A particle in a polyiamond of 46 triangles

·· ·· ·· ▲A ▼B ▲C ▼D ▲E ▼F ··
·· ▼G ▲H ▼I ▲J ▼K ▲L ▼M ▲N ▼O
▼P ▲Q ▼R ▲S ▼T ▲U ▼V ▲W ▼X ▲Y
▲Z ▼a ▲b ▼c ▲d ▼e ▲f ▼g ▲h ▼i
▼j ▲k ▼l ▲m ▼n ▲o ▼p ▲q ▼r ··
·· ·· ·· ·· ·· ▼s ·· ▼t ·· ··

These equilateral triangles of side 1 are joined along their common edges. Bound the lowest eigenvalue λ₁ of the continuum −∇² with hard walls. How much must be known about the higher levels?

Bounds are rounded outwards (lower ones down, upper ones up), and the tabulated levels μ are rounded down and Ritz values up. Gaps come from the printed bounds.

The area is 23√3/2, so Faber–Krahn gives λ₁ ≥ 0.9121. Along the three lattice directions, chord lengths ℓ are at most (5, 5, 5) in H, I, J, K, L, R, S, T, U, V, W, c, d, e, f, g, n, o and p; (5, 5, 4) in M, N and X; (5, 5, 3) in A, B, C, Q, a, b, h, l, m, q and r. Each chord costs at least π²/ℓ², |∇ψ|² is 2/3 of the three squared derivatives' sum, and no triangle, listed or not, has a smaller Σ1/ℓ² than the first, so λ₁ ≥ (2π²/3)(1/25 + 1/25 + 1/25) ≥ 0.7895.

Crouzeix–Raviart functions are linear on each triangle and match only at edge midpoints. Their lowest level μ obeys μu = 16u − 4s, where s sums u over the other edges of an edge's two triangles. By Collatz–Wielandt, the largest s/u for any positive u on the 58 inner edges bounds μ from below:

edge | u | s | s/u ≤
AB | 16 | 33 + 25 = 58 | 3.625
AI | 33 | 16 + 45 + 61 = 122 | 3.697
BC | 25 | 16 + 26 + 51 = 93 | 3.720
CD | 26 | 25 + 51 + 22 = 98 | 3.770
CK | 51 | 25 + 26 + 70 + 70 = 191 | 3.746
DE | 22 | 26 + 17 + 39 = 82 | 3.728
EF | 17 | 22 + 39 = 61 | 3.589
EM | 39 | 22 + 17 + 62 + 44 = 145 | 3.718
GH | 26 | 45 + 50 = 95 | 3.654
HI | 45 | 33 + 26 + 50 + 61 = 170 | 3.778
HR | 50 | 26 + 45 + 48 + 70 = 189 | 3.780
IJ | 61 | 33 + 45 + 70 + 82 = 230 | 3.771
JK | 70 | 51 + 61 + 82 + 70 = 264 | 3.772
JT | 82 | 61 + 70 + 86 + 93 = 310 | 3.781
KL | 70 | 51 + 70 + 62 + 80 = 263 | 3.758
LM | 62 | 39 + 70 + 80 + 44 = 233 | 3.759
LV | 80 | 70 + 62 + 91 + 79 = 302 | 3.775
MN | 44 | 39 + 62 + 23 + 42 = 166 | 3.773
NO | 23 | 44 + 42 = 86 | 3.740
NX | 42 | 44 + 23 + 59 + 31 = 157 | 3.739
PQ | 23 | 48 + 37 = 85 | 3.696
QR | 48 | 50 + 23 + 37 + 70 = 180 | 3.750
Qa | 37 | 23 + 48 + 24 + 44 = 139 | 3.757
RS | 70 | 50 + 48 + 86 + 79 = 263 | 3.758
ST | 86 | 82 + 70 + 79 + 93 = 324 | 3.768
Sc | 79 | 70 + 86 + 64 + 77 = 297 | 3.760
TU | 93 | 82 + 86 + 91 + 92 = 351 | 3.775
UV | 91 | 80 + 93 + 92 + 79 = 344 | 3.781
Ue | 92 | 93 + 91 + 83 + 81 = 348 | 3.783
VW | 79 | 80 + 91 + 59 + 68 = 298 | 3.773
WX | 59 | 42 + 79 + 68 + 31 = 220 | 3.729
Wg | 68 | 79 + 59 + 69 + 50 = 257 | 3.780
XY | 31 | 42 + 59 + 15 = 116 | 3.742
Yi | 15 | 31 + 25 = 56 | 3.734
Za | 24 | 37 + 9 + 44 = 90 | 3.750
Zj | 9 | 24 + 8 = 32 | 3.556
ab | 44 | 37 + 24 + 64 + 41 = 166 | 3.773
bc | 64 | 79 + 44 + 41 + 77 = 241 | 3.766
bl | 41 | 44 + 64 + 20 + 26 = 154 | 3.757
cd | 77 | 79 + 64 + 83 + 64 = 290 | 3.767
de | 83 | 92 + 77 + 64 + 81 = 314 | 3.784
dn | 64 | 77 + 83 + 36 + 45 = 241 | 3.766
ef | 81 | 92 + 83 + 69 + 62 = 306 | 3.778
fg | 69 | 68 + 81 + 62 + 50 = 261 | 3.783
fp | 62 | 81 + 69 + 45 + 39 = 234 | 3.775
gh | 50 | 68 + 69 + 25 + 26 = 188 | 3.760
hi | 25 | 15 + 50 + 26 = 91 | 3.640
hr | 26 | 50 + 25 + 22 = 97 | 3.731
jk | 8 | 9 + 20 = 29 | 3.625
kl | 20 | 41 + 8 + 26 = 75 | 3.750
lm | 26 | 41 + 20 + 36 = 97 | 3.731
mn | 36 | 64 + 26 + 45 = 135 | 3.750
no | 45 | 64 + 36 + 45 + 24 = 169 | 3.756
op | 45 | 62 + 45 + 24 + 39 = 170 | 3.778
os | 24 | 45 + 45 = 90 | 3.750
pq | 39 | 62 + 45 + 22 + 17 = 146 | 3.744
qr | 22 | 26 + 39 + 17 = 82 | 3.728
qt | 17 | 39 + 22 = 61 | 3.589

So μ ≥ 16 − 4×314/83 = 72/83, from de. Liu's bound 1/λ₁ ≤ 1/μ + (0.1893h)² allows for what such functions miss on triangles of side h. With h = 1 it gives λ₁ ≥ 0.8413. From above, take a continuous piecewise linear ψ with these values on the lattice with h = 1/2, where dots lie on the wall:

                 ·   ·   ·   ·   ·   ·   ·
               ·   4   5   5   4   2   ·
     ·   ·   ·   6   9  10   9   6   ·   ·   ·
       ·   3   7  12  15  14  12   7   3   ·
 ·   ·   ·   8  13  17  18  17  13   7   ·
   ·   2   7  13  18  20  20  17  12   6   ·
     ·   6  11  16  19  20  18  14   9   3   ·
   ·   4   8  13  16  18  17  15  10   5   ·
 ·   2   5   8  11  13  13  12   9   5   ·
   ·   2   4   5   7   8   8   6   4   ·
     ·   ·   ·   ·   ·   3   ·   2   ·
                       ·   ·   ·   ·
                         ·       ·

With Σψ² = 8754 and Σψψ′ = 24492 over neighbouring pairs, λ₁ ≤ 32(26262 − 24492)/(26262 + 24492) ≤ 1.116. On finer meshes, the same two methods give:

h | edges | μ | lower | upper | gap/upper | time
1/2 | 254 | 1.0083 | 0.999 | 1.106 | 9.7% | 10 ms
1/4 | 1060 | 1.034 | 1.031 | 1.071 | 3.7% | 30 ms
1/8 | 4328 | 1.044 | 1.043 | 1.058 | 1.4% | 0.1 s
1/16 | 17488 | 1.0480 | 1.0478 | 1.0536 | 0.55% | 1.5 s (also bounding λ₂ to λ₅)

The finest mesh also proves λ₂ ≥ ρ = 2.47. For a normalized trial state u of energy Λ < ρ and a field σ with div σ = −Λu, let η² = ∫|σ − ∇u|². Lehmann–Goerisch gives 1/λ₁ ≤ 1/Λ + ρη²/(Λ²(ρ − Λ)).

degree | triangles | η² | lower | upper Λ | gap/upper | time
2 | 184 | 0.0105 | 1.040 | 1.059 | 1.8% | 20 ms
4 | 184 | 0.0026 | 1.0478 | 1.0524 | 0.44% | 40 ms
2 | 324, graded | 0.001412 | 1.0494 | 1.051951 | 0.24% | 30 ms
4 | 464, graded | 1.22×10⁻⁵ | 1.050697 | 1.0507192 | 0.0021% | 90 ms

Keep degree 4 without grading, whose lowest Ritz values are 1.0524, 2.483, 2.750 and 4.361. With n states, ρ must bound level n + 1 and exceed the n-th of these.

n | source of ρ | ρ | λ₁ ≥ | gap/1.0524
1 | two equal discs (Krahn–Szegő) | 1.82 | 1.0462 | 0.59%
1 | h = 1/2 | 2.32 | 1.0476 | 0.46%
1 | h = 1/4 | 2.42 | 1.0477 | 0.45%
1 | h = 1/16 | 2.47 | 1.0478 | 0.44%
2 | h = 1/16 | 2.73 | 1.0481 | 0.41%
4 | h = 1/16 | 4.87 | 1.0490 | 0.32%